Contact forces on a line: energy bounds for ABCD with masses 3 : 2 : 2 : 4

Particles on a continuous line, at zero total momentum, have H = Σpᵢ²/2mᵢ − Σgᵢⱼ δ(xᵢ − xⱼ), with ħ = 1, masses m_A = 3, m_B = 2, m_C = 2 and m_D = 4, and couplings g_AB = 3, g_AC = −1, g_AD = 2, g_BC = 1, g_BD = 2 and g_CD = 1. Bound the bottom E of the spectrum of ABCD, and test its stability.

Bounds given as decimals are rounded outwards (lower ones down, upper ones up), and decimal values of ε down. Percentages come from the printed numbers.

Pairs. If the kinetic energy is shared out as Σaᵢⱼpᵢⱼ², with pᵢⱼ conjugate to xᵢ − xⱼ, each attractive pair contributes at least −g²/4a. With μ the reduced mass, the naive a = 1/(6μ) drops the pairs' overall motion, and Hall and Post's a = (mᵢ + mⱼ)/(2μΣm) does not. Their optimized version also mixes spectators' momenta into each pᵢⱼ (particles are numbered alphabetically). Percentages are gaps to the best upper bound, relative to its size.
The attractive pairs AB, AD, BC, BD and CD get a = (5/36, 7/72, 1/6, 1/8, 1/8) and E ≥ −81/5 − 72/7 − 3/2 − 8 − 2 = −2659/70 (136%), or a = (25/132, 49/264, 2/11, 9/44, 9/44) and E ≥ −297/25 − 264/49 − 11/8 − 44/9 − 11/9 ≥ −24.76 (54%). With p₁₂ = (p₁ − p₂)/2 + (3/86)p₃ + (7/86)p₄, p₁₄ = (p₁ − p₄)/2 + (1/38)p₂ − (7/76)p₃, p₂₃ = (p₂ − p₃)/2 + (103/298)p₁ + (47/149)p₄, p₂₄ = (p₂ − p₄)/2 − (1/18)p₁ − (1/9)p₃ and p₃₄ = (p₃ − p₄)/2 − (54/139)p₁ − (52/139)p₂, the shares can be a = (0.3038, 0.1947, 0.1932, 0.2088, 0.1814), rounded down, and E ≥ −20.01 (24%).

Orderings. Cut space into the orderings of the particles, and split each contact's g into shares y and y′ for the two orderings that meet there. In one ordering, give the particles numbers u that step up by y from left to right. Completing the squares |∂ᵢΨ + 2mᵢuᵢΨ|², with Σmu shifted to 0, absorbs those shares and leaves the energy ε = −2[Σmu² − (Σmu)²/Σm], so E ≥ min ε. One choice is y = g/2. Another is Barta's, 2mᵢuᵢ = −∂ᵢ ln ψ for ψ = exp(−Σκᵢⱼ|xᵢ − xⱼ|) with κ = μg, and then ε is ψ's local energy. Mirror images are counted together.
Here κ = 18/5 (AB), −6/5 (AC), 24/7 (AD), 1 (BC), 8/3 (BD) and 4/3 (CD).
ordering | ε for y = g/2 | 2mu from ψ | its ε
ABCD | −247/11 | −204/35, −1/15, −23/15, 52/7 | −13.15
ABDC | −323/11 | −204/35, −1/15, 100/21, 17/15 | −8.82
ACBD | −81/11 | −204/35, −53/15, 29/15, 52/7 | −16.62
ACDB | −53/11 | −204/35, −53/15, 44/21, 109/15 | −22.54
ADBC | −201/11 | −204/35, −4/7, 79/15, 17/15 | −12.96
ADCB | −11 | −204/35, −4/7, −13/15, 109/15 | −19.10
BACD | −78/11 | −109/15, 48/35, −23/15, 52/7 | −21.01
BADC | −254/11 | −109/15, 48/35, 100/21, 17/15 | −16.68
BCAD | −49/11 | −109/15, 13/15, −36/35, 52/7 | −20.47
BDAC | −113/11 | −109/15, −44/21, 288/35, 17/15 | −25.36
CABD | −268/11 | −17/15, −288/35, 29/15, 52/7 | −19.44
CBAD | −345/11 | −17/15, −79/15, −36/35, 52/7 | −14.33
Halving is limited by CBAD, where u = (0, 1/2, 2, 3) and E ≥ −2[97/2 − 19²/11] = −345/11 (95%). Barta's choice is limited by BDAC, and gives E ≥ −25.36 (57%).

Best shares. Maximizing min ε, with y + y′ ≥ g at each contact, is a convex problem, whose solution is rounded here. The last column compares its multipliers with the orderings' probabilities in the best one-term trial state, each rounded so that they add up to 1.
ordering | y | ε | probability
ABCD | 1.28, −0.271, 1.159 | −16.31 | 0.035 / 0.033
ABDC | 1.386, 0.681, −0.159 | −16.30 | 0.120 / 0.151
ACBD | −0.087, 1.271, 0.667 | −16.30 | 0.027 / 0.025
ACDB | −0.192, 1.122, 1.333 | −16.32 | 0.034 / 0.028
ADBC | 1.155, 1.319, −0.734 | −16.32 | 0.130 / 0.147
ADCB | 0.988, −0.122, 1.734 | −16.32 | 0.045 / 0.035
BACD | 1.72, −0.502, 1.205 | −16.32 | 0.040 / 0.033
BADC | 1.614, 0.773, −0.205 | −16.31 | 0.143 / 0.153
BCAD | 1.913, −0.498, 1.012 | −16.31 | 0.041 / 0.032
BDAC | 1.341, 1.227, −0.808 | −16.32 | 0.143 / 0.120
CABD | −0.913, 1.478, 0.659 | −16.30 | 0.117 / 0.108
CBAD | −0.913, 1.522, 0.845 | −16.33 | 0.125 / 0.135
So E ≥ −16.33, and with six decimals in y, E ≥ −16.31 (1.2%, 0.1 s).

Upper bounds. The state exp(−Σ c × gap between neighbours) is continuous if each rate c depends only on the two groups that the gap separates, and an ordering then has weight Π1/c, as does its mirror image.
Barta's ψ has c = 204/35 (A|BCD), 109/15 (B|ACD), 17/15 (C|ABD), 52/7 (D|ABC), 619/105 (AB|CD), 983/105 (AC|BD) and 32/5 (AD|BC), and the weighted mean of its unrounded ε gives E ≤ −15.53. Rates (6.8, 6.7, 1.6, 7.4, 6.8, 8.7, 7) give −15.99, and a sum of six such terms gives −16.11 (5.9 s).

Result. The same method bounds the fragments, whose energies are the break-up thresholds. For the whole cluster, −16.31 ≤ E ≤ −16.11. The thresholds obey E(ABD) ≥ −15.26, E(CD) + E(AB) ≥ −6.07, E(ABC) ≥ −5.53 and E(BCD) ≥ −4.75, and the rest are no lower than the last, so ABCD is stable by at least 0.85.